Density-matrix conditions for an 11-site piece of the triangular lattice in the Hubbard model

The sites, with one orbital each, lie on a triangular grid:

 1   2
   3       4   5
     6   7   8
   9  10
    11

The 16 nearest-neighbour bonds are 1–2–3, 4–5, 6–7–8, 9–10–11, 1–3, 3–6, 4–7, 4–8, 5–8, 6–9, 6–10, 7–10 and 9–11. The Hamiltonian is H = −t Σ hᵢⱼ + Σ εᵢnᵢ + U Σ nᵢ↑nᵢ↓, where hᵢⱼ = Σσ (c†ᵢσ cⱼσ + h.c.) hops along a bond. Here t = 1 and U = 8, so energies are in units of t. The site energy εᵢ is −3 on site 5, and 0 elsewhere.

We bound E₀, the lowest energy of this finite lattice model with 11 electrons and any spin, by minimizing ⟨H⟩ under conditions that every two-electron density matrix obeys. The dual solutions are verified in interval arithmetic.

Bounds are rounded outwards (lower ones down, upper ones up, after a tiny safety margin that can shift even round values). Gaps, gains and their percentages come from the printed numbers.

The one-electron levels are −3.906, −3.048, −2.028, −1.267, −0.207, 0.667, 1 (three times), 1.709 and 2.080, so 11 free electrons leave an open shell, with one in the orbital at 0.667. The best determinant found gives E₀ ≤ −5.985 and a Lanczos vector of spin 1/2 over 213,444 determinants gives E₀ ≤ −6.973, a correlation energy of 0.988.

Averaged over spin rotations and the four permutations of the sites that preserve H, the one- and two-electron density matrices have 2023 distinct entries, which fix ⟨H⟩ and are tied by ⟨Σnᵢ⟩ = 11 and ⟨c†c(Σnᵢ − 11)⟩ = 0. Condition D asks for ⟨A†A⟩ ≥ 0 for every combination A of products cc, which gives blocks of 66 singlet and 55 triplet pairs. Alone, it lets all 55 electron pairs take the ground state of two electrons with the one-body terms divided by 10. That energy is at least −0.7012 for a singlet and −0.6954 for a triplet, so E₀ ≥ 55×(−0.7012) = −38.5660. This puts 7.59 electrons in one orbital.

Q does the same for c†c†, and G for c†c less a constant, with 121 charge and 121 spin operators. T1 and T2 ask for ⟨A†A + AA†⟩ ≥ 0 with A made of ccc or of c†cc, in which three-electron terms cancel. Here their terms lie on at most two sites or on one of the 22 connected triples. Symmetry splits the blocks further.

conditions | largest block | seconds | E₀ ≥ | gap/correlation energy
DQ | 47 | 3.7 | −11.490 | 457%
DG | 83 | 5.9 | −8.587 | 163%
DQG | 83 | 5.3 | −8.138 | 118%
DQG + T1 | 107 | 6.8 | −7.589 | 62%
DQG + T2 terms within a bond | 83 | 6.0 | −8.002 | 104%
DQG + T2 terms on any two sites | 231 | 12 | −7.580 | 61%
DQG + T1 + T2 | 330 | 28 | −7.303 | 33%
DQG at Sᶻ = ½, without the spin average | 165 | 76 | −8.054 | 109%

The optima found violate the missing conditions by these lowest eigenvalues, for A with a unit vector of coefficients over distinct products of spin orbitals.

optimum | Q (singlet, triplet) | G (charge, spin) | T1 (spin ½, 3/2) | T2 (spin ½, 3/2)
D | −4.4, −4.4 | −22, −34 | −4.1, −2.6 | −24, −24
DQ | imposed | −0.78, −0.99 | −0.18, −0.11 | −0.99, −1.0
DG | −0.14, −0.039 | imposed | −0.11, −0.060 | −0.14, −0.089
DQG | imposed | imposed | −0.10, −0.064 | −0.15, −0.097
DQG + T1 | imposed | imposed | imposed | −0.064, −0.071

A most violated T2 operator at the DQG optimum has 1%, 76% and 23% of its weight on one, two and three sites. Of the 0.835 that T1 and T2 gain together, T1 alone brings 66% and T2 within bonds 16%. Taking one block out of DQG lowers its unrounded bound by 0.498 for G's spin block, 0.437 for Q's singlets, 0.227 for D's singlets, 0.128 for G's charge block and 0.002 for Q's triplets, and by under 0.001 for D's triplets. Some of the uncertified optimal moments compare with the symmetry-averaged trial state's as follows.

moment | DQ | DQG | all five | trial state
⟨n₁⟩ | 0.986 | 0.989 | 0.991 | 0.990
⟨n₃⟩ | 0.998 | 0.994 | 1.004 | 1.014
⟨n₄⟩ | 0.982 | 0.986 | 0.989 | 0.993
⟨n₅⟩ | 1.085 | 1.098 | 1.076 | 1.035
⟨n₆⟩ | 1.006 | 0.995 | 0.998 | 0.998
⟨n₁↑n₁↓⟩ | 0.020 | 0.031 | 0.030 | 0.029
⟨n₃↑n₃↓⟩ | 0.033 | 0.041 | 0.049 | 0.045
⟨n₄↑n₄↓⟩ | 0.022 | 0.040 | 0.039 | 0.032
⟨n₅↑n₅↓⟩ | 0.089 | 0.106 | 0.091 | 0.057
⟨n₆↑n₆↓⟩ | 0.042 | 0.053 | 0.059 | 0.053
⟨h₁₂⟩ | 1.181 | 0.695 | 0.723 | 0.896
⟨h₁₃⟩ | 0.531 | 0.499 | 0.380 | 0.245
⟨h₃₆⟩ | 1.025 | 0.693 | 0.761 | 0.773
⟨h₄₅⟩ | 0.751 | 0.601 | 0.594 | 0.624
⟨h₄₇⟩ | 0.586 | 0.542 | 0.549 | 0.546
⟨S₁·S₂⟩ | −1.594 | −0.447 | −0.475 | −0.687
⟨S₁·S₃⟩ | −0.422 | −0.201 | −0.108 | −0.002
⟨S₃·S₆⟩ | −1.019 | −0.349 | −0.443 | −0.524
⟨S₄·S₅⟩ | −0.666 | −0.248 | −0.315 | −0.446
natural occupation 5 | 1.541 | 1.184 | 1.189 | 1.155
natural occupation 6 | 0.654 | 0.756 | 0.879 | 1.000
natural occupation 7 | 0.426 | 0.667 | 0.720 | 0.821

As U varies, the first three rungs give these lower bounds.

U | best determinant | trial spin | E₀ ≤ | DQ | DG | DQG | last gap/correlation energy
−4 | −33.211 | 1/2 | −34.614 | −223.001 | −36.132 | −35.845 | 88%
1 | −17.256 | 1/2 | −17.397 | −17.922 | −17.493 | −17.464 | 48%
2 | −14.312 | 1/2 | −14.861 | −16.233 | −15.202 | −15.111 | 46%
4 | −9.384 | 1/2 | −10.733 | −13.778 | −11.894 | −11.539 | 60%
8 | −5.985 | 1/2 | −6.973 | −11.490 | −8.587 | −8.138 | 118%
16 | −4.498 | 1/2 | −5.091 | −9.441 | −6.072 | −5.853 | 128%